CO¹³⁺ at a bond length of 0.25: a short moment bootstrap, with its complete proof

An electron moves around two fixed nuclei on the z axis: A, of charge 8, at z = −0.125, and B, of charge 6, at z = 0.125. Its distances are a from A and b from B. E is the ground-state energy. In atomic units, without the constant Coulomb energy between A and B,
  H = −∇²/2 + V, with V = −8/a − 6/b.
A large variational calculation gives a computed E, which guides the searches but is not used in the proofs. The task is to bound E from both sides without a basis set, by a proof that can be checked by hand.

Use the prolate spheroidal coordinates λ = 4(a + b) and μ = 4(a − b), and let p = λ² − μ², so that λ ≥ 1, −1 ≤ μ ≤ 1 and V = 16μ/p − 112λ/p. The lowest state is unique and has no nodes, so it is a function of λ and μ. With Δ = ∇²,
  |∇λ|² = 64(λ² − 1)/p, |∇μ|² = 64(1 − μ²)/p, ∇λ·∇μ = 0, Δλ = 128λ/p, Δμ = −128μ/p.

Let ψ be the lowest state, ⟨X⟩ the mean of X with weight |ψ|², and g = ∇ ln ψ. For any function f, ⟨f(H − E)⟩ = 0, which after integrating by parts reads
  ⟨f|g|²/2 + f(V − E) − Δf/4⟩ = 0.
For any vector field Y, integrating by parts gives
  ⟨Y·g + div Y/2⟩ = 0,
where div(h∇v) = ∇h·∇v + hΔv. Here Y and ∇f must stay bounded near the charges, have no jumps, and grow at most like a power, so that no boundary term is left. The bootstrap keeps a few of these identities, forgets that they come from a wave function, and allows any probability distribution of the configuration and of g that satisfies them. The bound is the lowest energy of any allowed distribution. An identity that this distribution already satisfies can't improve it alone. One that it violates may not either, if other distributions tie with it. To prove a bound, add the identities with multipliers, so that f and Y become sums. Completing the square in g gives
  ⟨f(V − E) − Δf/4 + div Y/2 − |Y|²/(2f)⟩ ≤ 0, provided that f ≥ 0.
So if the function in these brackets is nowhere negative with E₀ in place of E, then (E − E₀)⟨f⟩ ≥ 0, and E ≥ E₀. “Proved” means that this was verified rigorously for all configurations by Bernstein subdivision. Proved bounds are rounded outwards, the window comes from the printed bounds, and its percentage is rounded up. Limits are for ε → 0⁺, and a vanishing probability can still add to a mean that is large there. The distributions are rounded, so they meet even the kept identities only to within about 3% of their terms.

Each round scans a list of 18 simple identities for single additions, taking each f with its matching Y. It also looks for groups, by adding all the identities up to some degree and, if they gain, dropping the least useful in turn. It sets aside additions that gain too little, are numerically doubtful, or would bring more than 6 new identities or 12 in all. Of the rest it keeps the one with the largest estimate of ln(old gap/new gap)/(n + 1), even if another has a better bound. Here n is the number of identities added, and the gap is to the computed E. Any other additions shown are picked afterwards, and only if their bounds are worse and don't nearly tie. The tests on the distributions also come afterwards, and play no part in the choice.

Start with (1) and (2):
  (1) f = 1: ⟨|g|²⟩/2 + 16⟨μ/p⟩ − 112⟨λ/p⟩ − E = 0.
  (2) Y = ∇λ: ⟨∇λ·g⟩ + 64⟨λ/p⟩ = 0.
With f = 1 and Y = 2∇λ, E ≥ −128 is proved.
The allowed distribution with the lowest energy is about this one (computed), which no wave function has:
  probability 1 at λ = 1/ε + 1, μ = 0 (far away, in the midplane), with g = −2∇λ
  probability 4ε at λ = 1, μ = ε − 1 (at A), with g = −2∇λ

Round 1. Some of the candidate identities, tested on this distribution with E = −128:
  (3) Y = μ∇μ: ⟨μ∇μ·g⟩ + 32⟨1/p⟩ − 96⟨μ²/p⟩ = 0.
    Here the left side is 0 + 64 − 192 ≈ −128.
  (4) Y = ∇μ: ⟨∇μ·g⟩ − 64⟨μ/p⟩ = 0.
    Here the left side is 0 + 128 ≈ 128.
  (5) f = λ: ⟨λ|g|²⟩/2 − 32⟨λ/p⟩ − 112⟨λ²/p⟩ + 16⟨λμ/p⟩ − E⟨λ⟩ = 0.
    Here the left side tends to +∞.
  (6) Y = λ∇λ: ⟨λ∇λ·g⟩ + 96⟨λ²/p⟩ − 32⟨1/p⟩ = 0.
    Here the left side tends to −∞.
Adding identities to those kept so far would give (computed):
  (3): E ≥ −66
  (4): E ≥ −98
  (5) and (6): E ≥ −122
Keep (3). With f = 1 and Y = 1.32∇λ − 0.8μ∇μ, E ≥ −65.6 is proved.
The allowed distribution with the lowest energy is about this one (computed), which no wave function has:
  probability 1 at λ = 1.45, μ = −0.69 (0.095 from A), with g = −1.32∇λ − 0.552∇μ

Round 2. Some of the candidate identities, tested on this distribution with E = −65.6:
  (7) f = λ²: ⟨λ²|g|²⟩/2 + 32⟨1/p⟩ − 96⟨λ²/p⟩ − 112⟨λ³/p⟩ + 16⟨λ²μ/p⟩ − E⟨λ²⟩ = 0.
    Here the left side is 86 + 20 − 124 − 210 − 14 + 138 ≈ −104.
  (8) Y = λ²∇λ: ⟨λ²∇λ·g⟩ + 128⟨λ³/p⟩ − 64⟨λ/p⟩ = 0.
    Here the left side is −120 + 240 − 57 ≈ 63.
  (9) Y = μ∇λ: ⟨μ∇λ·g⟩ + 64⟨λμ/p⟩ = 0.
    Here the left side is 39.5 − 39.4 ≈ 0.1.
  (4) as above.
    Here the left side is −11.4 + 27.2 ≈ 15.8.
Adding identities to those kept so far would give (computed):
  (7) and (8): no gain (meaning under about 1% of what is left to gain)
  (9): no gain
  (4): E ≥ −61.3
Keep (4). With f = 1 and Y = 1.26∇λ + (0.3 − 0.58μ)∇μ, E ≥ −61.3 is proved.
The allowed distribution with the lowest energy is about this one (computed), which no wave function has:
  probability 0.89 at λ = 1.48, μ = −0.61 (0.11 from A), with g = −1.26∇λ − 0.654∇μ
  probability 0.11 at λ = 1.47, μ = 1 (on the axis, 0.059 from B), with g = −1.26∇λ + 0.28∇μ

Round 3. Some of the candidate identities, tested on this distribution with E = −61.3:
  (10) Y = λ∇μ: ⟨λ∇μ·g⟩ − 64⟨λμ/p⟩ = 0.
    Here the left side is −19.0 + 19.4 ≈ 0.4.
  (5) as above.
    Here the left side is 58 − 28 − 143 − 5 + 91 ≈ −27.
  (6) as above.
    Here the left side is −83 + 123 − 19 ≈ 21.
  (11) f = μ: ⟨μ|g|²⟩/2 + 32⟨μ/p⟩ − 112⟨λμ/p⟩ + 16⟨μ²/p⟩ − E⟨μ⟩ = 0.
    Here the left side is −15.0 − 6.5 + 33.9 + 4.4 − 26.5 ≈ −9.7.
  (9) as above.
    Here the left side is 19.8 − 19.4 ≈ 0.4.
  (12) Y = μ²∇μ: ⟨μ²∇μ·g⟩ + 64⟨μ/p⟩ − 128⟨μ³/p⟩ = 0.
    Here the left side is −4.8 − 13.0 + 2.1 ≈ −15.7.
Adding identities to those kept so far would give (computed):
  (10): no gain
  (5) and (6): E ≥ −60.98
  (9) and (11): E ≥ −60.26
  (12): E ≥ −59.97
Keep (12). The optimum is near f = 1 and Y = 1.24∇λ + (0.326 − 0.618μ − 0.128μ²)∇μ.
The search goes on, and adds identities in one more round. A short proof is then sought for each round in turn, from the last back, and this is the latest round that gives one. The best bound proved along the way, by Bernstein subdivision, is E ≥ −58.71, with f = 1 + 0.011λ² + 0.082μ² and Y = (1.1316 + 0.101λ + 0.09μ²)∇λ + (0.3438 − 0.541μ − 0.08μ²)∇μ.

No short proof is found for E₀ = −60.1, so settle for E₀ = −60.4. Try larger and larger scales for the multipliers, rounding them to whole numbers one at a time and optimizing the rest again. The shortest proof found has f = 30 and Y = 37∇λ + (10 − 18μ − 3μ²)∇μ. Then
  Δf = 0
  div Y = −128(9 − 37λ + 13μ − 27μ² − 6μ³)/p
  |Y|² = 87616(λ² − 1)/p + 64(1 − μ²)(10 − 18μ − 3μ²)²/p
  U = f(V − E₀) − Δf/4 + div Y/2 = 4(453p − 8(18 + 31λ + 11μ − 54μ² − 12μ³))/p
No term of f is negative, so it remains to show that 2fU ≥ |Y|². Multiply by D = λ² − μ², which is positive:
  2DU = −1152 − 1984λ − 704μ + 3624λ² − 168μ² + 768μ³
  D|Y|² = −81216 − 23040μ + 87616λ² + 10496μ² + 29952μ³ − 16320μ⁴ − 6912μ⁵ − 576μ⁶
  N = D(2fU − |Y|²) = 46656 − 59520λ + 1920μ + 21104λ² − 15536μ² − 6912μ³ + 16320μ⁴ + 6912μ⁵ + 576μ⁶
N/(Df²) is lowest near λ = 1.5, μ = −0.66, so try simple squares, including some that are small there, along with factors that can't be negative in any configuration, and choose among them by linear programming:
  N = 4376(3 − 2λ)² + 1728(1 + μ)(1 − 2μ²)² + 11(22 + μ²)(4 − 9μ²)²/2 + 192(λ + μ) + 3600(λ − 1)² + 8 + 3μ⁴ + 261μ⁶/2
In the final forms, every term is a product of squares and of factors that are nonnegative in the allowed ranges, so N ≥ 0 everywhere, and E ≥ −60.4.

For an upper bound, try ψ = P exp(−S), with S = αλ and P a polynomial. With the parameters optimized (computed), a constant polynomial gives −56.45.
For one more term in it, 10 candidates are tried. The best, and a few of those that do clearly worse, would give:
  λ: −56.46
  λ²: −56.46
  μ: −57.38
Keep μ.
The other nine are tried for the next term, and are listed in the same way:
  μ²: −58.43
  λμ²: −58.30
  λμ: −57.38
Keep μ².

Take S = 5λ/4 and P = 5 − 2μ + 2μ². By the variational principle E ≤ ⟨WP² + |∇P|²/2⟩/⟨P²⟩, where ⟨X⟩ is now the mean of X with weight exp(−2S). Here
  W = V + ΔS/2 − |∇S|²/2 = 2(25 − 16λ + 8μ − 25λ²)/p
  P² = 25 − 20μ + 24μ² − 8μ³ + 4μ⁴
  |∇P|²/2 = 128(1 − 4μ + 3μ² + 4μ³ − 4μ⁴)/p
The volume element is proportional to λ² − μ², with μ from −1 to 1 and λ from 1 to ∞. Every integrand is then a polynomial times exp(−kλ), and the integrals Aₙ of λⁿ exp(−kλ) obey Aₙ = A₀ + nAₙ₋₁/k.
With the exact means, ⟨P²⟩ ≈ 32.435 and ⟨WP² + |∇P|²/2⟩ ≈ −1895.0, which proves E ≤ −58.42.

Together, −60.4 ≤ E ≤ −58.42, a window of 1.98. The continuum starts at 0, so the state is bound, and the window is at most 3.4% of its binding energy.